A band-filling lower bound for the Hubbard model on the star lattice at n = 1

Spin-½ electrons move on an infinite two-dimensional lattice with sites A, B, C, D, E and F in each cell. Each cell's bonds, with the far end's cell offset in brackets, are of two types:
  α (in triangles): A–B, A–C, B–C, D–E, D–F, E–F, with t = 1
  β (between triangles): A–D, E–B(1,0), F–C(0,1), with t = 1.5
Each site has three bonds.

  H = −Σ_bonds t T_ij + Σ_sites U d_i,

with T_ij = Σ_σ (c†_iσ c_jσ + h.c.), n_i = n_i↑ + n_i↓ and d_i = n_i↑ n_i↓. Here U = 1. There is n = 1 electron per site, and e is the ground-state energy per site. How well does Pauli's principle for the Hubbard operators bound e?

Bounds are rounded outwards (lower ones down, upper ones up). Gaps and percentages come from the printed numbers.

All sites are equivalent, so a ground state averaged over lattice symmetries and spin rotations has ⟨n_iσ⟩ = 1/2. Split c_σ into ξ_σ = c_σ(1 − n_−σ) and η_σ = c_σ n_−σ. Their mean anticommutators are 1/2 and 1/2, with no cross term. On a site Σ_σ η†η = 2d and ξ†η = 0, so for any μ and λ, H − μN is a quadratic form in (ξ, η). Each level ε of the hopping matrix gives it the block [[ε − μ, ε − λ], [ε − λ, ε − μ + 0.5]]. Since 0 ≤ A†A ≤ {A, A†} for any sum A of these operators, the matching block of occupations lies between 0 and diag(1/2, 1/2). Its least energy f is the sum of the negative eigenvalues of that diagonal matrix times the form's block. They solve E² − τE + D = 0, with τ the product's trace and D its determinant. With both spins,
  e ≥ μ + 2 avg f(ε),
where avg is the mean over the levels.

At wave vector k the levels solve ε⁶ − 12.75ε⁴ + 4ε³ + (37.6875 − 4.5 cos k₁ − 4.5 cos k₂ − 4.5 cos(k₁ − k₂))ε² − (12 − 9 cos k₁ − 9 cos k₂ − 9 cos(k₁ − k₂))ε − 14.140625 + 5.625 cos k₁ + 5.625 cos k₂ + 5.625 cos(k₁ − k₂) = 0. Let w sum the products of t over the walks of j steps from A to each site. By j:
    1: 1.5 on D; 1 on B, C. Σw² = 4.25.
    2: 4.25 on A; 1.5 on E(−1,0), F(0,−1), E, F; 1 on B, C. Σw² = 29.0625.
    3: 9.375 on D; 7.5 on B, C; 2.25 on C(0,1), B(1,0); 2 on A; 1.5 on D(−1,0), E(−1,0), F(−1,0), D(0,−1), E(0,−1), F(0,−1), E, F. Σw² ≈ 232.52.
    4: 29.0625 on A; 14.25 on E(−1,0), F(0,−1), E, F; 11.75 on B, C; 6 on D; 3 on D(−1,0), F(−1,0), D(0,−1), E(0,−1); 2.25 on A(−1,0), C(−1,1), A(0,−1), A(0,1), B(0,1), C(0,1), B(1,−1), A(1,0), B(1,0), C(1,0). Σw² ≈ 2055.6.
The moment M_j = avg ε^j is (−1)^j w at the start, and M_2j = Σw². These and longer walks give M_1 = 0, M_2 = 4.25, M_3 = −2, M_4 = 29.0625, M_5 = −32.5, M_6 ≈ 232.52, M_7 = −404.25 and M_8 ≈ 2055.6. Numbers marked ≈ are rounded from exact fractions, which the later steps use.

A site's |t| add up to 3.5, so x = ε/3.5 lies in [−1, 1], and any polynomial p(x) ≤ f there gives a bound. It suffices that p ≤ 0, p ≤ τ and p² − τp + D ≥ 0, which exact root isolation confirms. The mean of x^j is M_j/3.5^j, shown rounded where it is long.
  μ = 0.2, λ = 0: τ = ε + 0.05, D = 0.025ε − 0.015, p = −1.48x² + 1.735x − 0.509, and 0.2 + 2(−0.509 − 1.48 × 17/49) gives e ≥ −1.8450.
  μ = 0.4, λ = 0.2: τ = ε − 0.15, D = 0.025ε − 0.02, p = 0.827x⁴ − 0.132x³ − 2.192x² + 1.972x − 0.476, and 0.4 + 2(−0.476 − 2.192 × 17/49 − 0.132 × (−16/343) + 0.827 × 0.193669) gives e ≥ −1.7404.
  μ = 0.3, λ = 0: τ = ε − 0.05, D = −0.025ε − 0.015, p = −2.481x⁶ − 0.549x⁵ + 4.206x⁴ + 0.388x³ − 3.502x² + 1.734x − 0.288, and 0.3 + 2(−0.288 − 3.502 × 17/49 + 0.388 × (−16/343) + 4.206 × 0.193669 − 0.549 × (−0.0618790) − 2.481 × 0.126486) gives e ≥ −1.6727.
For the last, with each entry rounded from its exact value:
ε | τ | D | roots | f | p
−3.5 | −3.550 | 0.073 | −3.529, −0.021 | −3.550 | −3.638
−2.625 | −2.675 | 0.051 | −2.656, −0.019 | −2.675 | −2.703
−1.75 | −1.800 | 0.029 | −1.784, −0.016 | −1.800 | −1.838
−0.875 | −0.925 | 0.007 | −0.918, −0.007 | −0.925 | −0.930
0 | −0.050 | −0.015 | −0.150, 0.100 | −0.150 | −0.288
0.875 | 0.825 | −0.037 | −0.043, 0.868 | −0.043 | −0.052
1.75 | 1.700 | −0.059 | −0.034, 1.734 | −0.034 | −0.041
2.625 | 2.575 | −0.081 | −0.031, 2.606 | −0.031 | −0.035
3.5 | 3.450 | −0.103 | −0.029, 3.479 | −0.029 | −0.492

Upper bounds come from trial states. Uncorrelated sites, filled at random so as to minimize just the on-site terms, have energy 0. A Hartree–Fock state with no appreciable local spins and about equal densities on all sites gives e ≤ −1.5854. Separate strips holding 8/9 of the bonds, in matrix-product states of bond dimension 50, give e ≤ −1.5241. A gap is the distance from a lower bound to −1.5854, relative to the energy 1.5854 gained over the uncorrelated sites.

Higher degrees use longer walks:
highest degree allowed | μ | λ | lower bound | gap | seconds
2 | 0.2 | 0 | −1.8450 | 16% | 0.1
4 | 0.4 | 0.2 | −1.7404 | 9.8% | 0.1
6 | 0.3 | 0 | −1.6727 | 5.5% | 0.2
8 | 0.36 | 0.11 | −1.6405 | 3.5% | 0.2
12 | 0.3 | 0.06 | −1.6222 | 2.3% | 0.3
16 | 0.24 | −0.01 | −1.6172 | 2.0% | 0.4
24 | 0.21 | −0.04 | −1.6157 | 1.9% | 0.8

Bounding the two parts of H separately gives −1.8378 for the free band (at degree 24) and 0 for the on-site term, a gap of 16%. The table's last row closes 88% of that. With λ = μ, so that no multiple of ξ†η = 0 is added to H − μ Σ c†c, degree 24 gives −1.7279 in place of −1.6157.

Anderson's bound instead spreads one cell of H − μN over equivalent terms of an operator h on the sites A00 B00 C00 D00 E00 F00, numbered from 1, and takes its lowest level over all particle numbers. Sites are named by position, so B10 is site B of cell (1,0). The best weights, at μ = 0.75, round to
  h = −5.26(T_12 + T_13 + T_45 + T_46)/4 − 0.74(T_23 + T_56)/2 − 4.5 T_14 + 6(d_1 + d_4)/2 − 3.03(n_1 + n_4)/2 − 1.47(n_2 + n_3 + n_5 + n_6)/4.
With 0, 1, 2, … electrons the lowest levels are about 0.00, −6.60, −12.12, −13.46, −14.792, −14.790, −14.787, −14.785, −14.782, −14.777, −14.747, −9.47, −3.00. The proved minimum gives e ≥ [−14.7925 + 0.75 × 6]/6 ≥ −1.7155. A separate certificate, not shown, has less rounded coefficients, and its own minimum over all particle numbers gives −1.7143.
Below, n varies, and new upper bounds are from mean-field states.
n | separate parts | degree 24 | cluster | upper bound
1/4 | −0.8022 | −0.7958 | −0.8628 | −0.7831
1/2 | −1.4151 | −1.3696 | −1.4667 | −1.3484
3/4 | −1.7272 | −1.6177 | −1.8042 | −1.5715
1 | −1.8378 | −1.6157 | −1.7143 | −1.5854
The cluster never beats the degree-24 bound here.

Result: −1.6157 ≤ e ≤ −1.5854, a gap of 1.9%. The lower bound comes from band filling at degree 24, by a separate certificate that is not shown.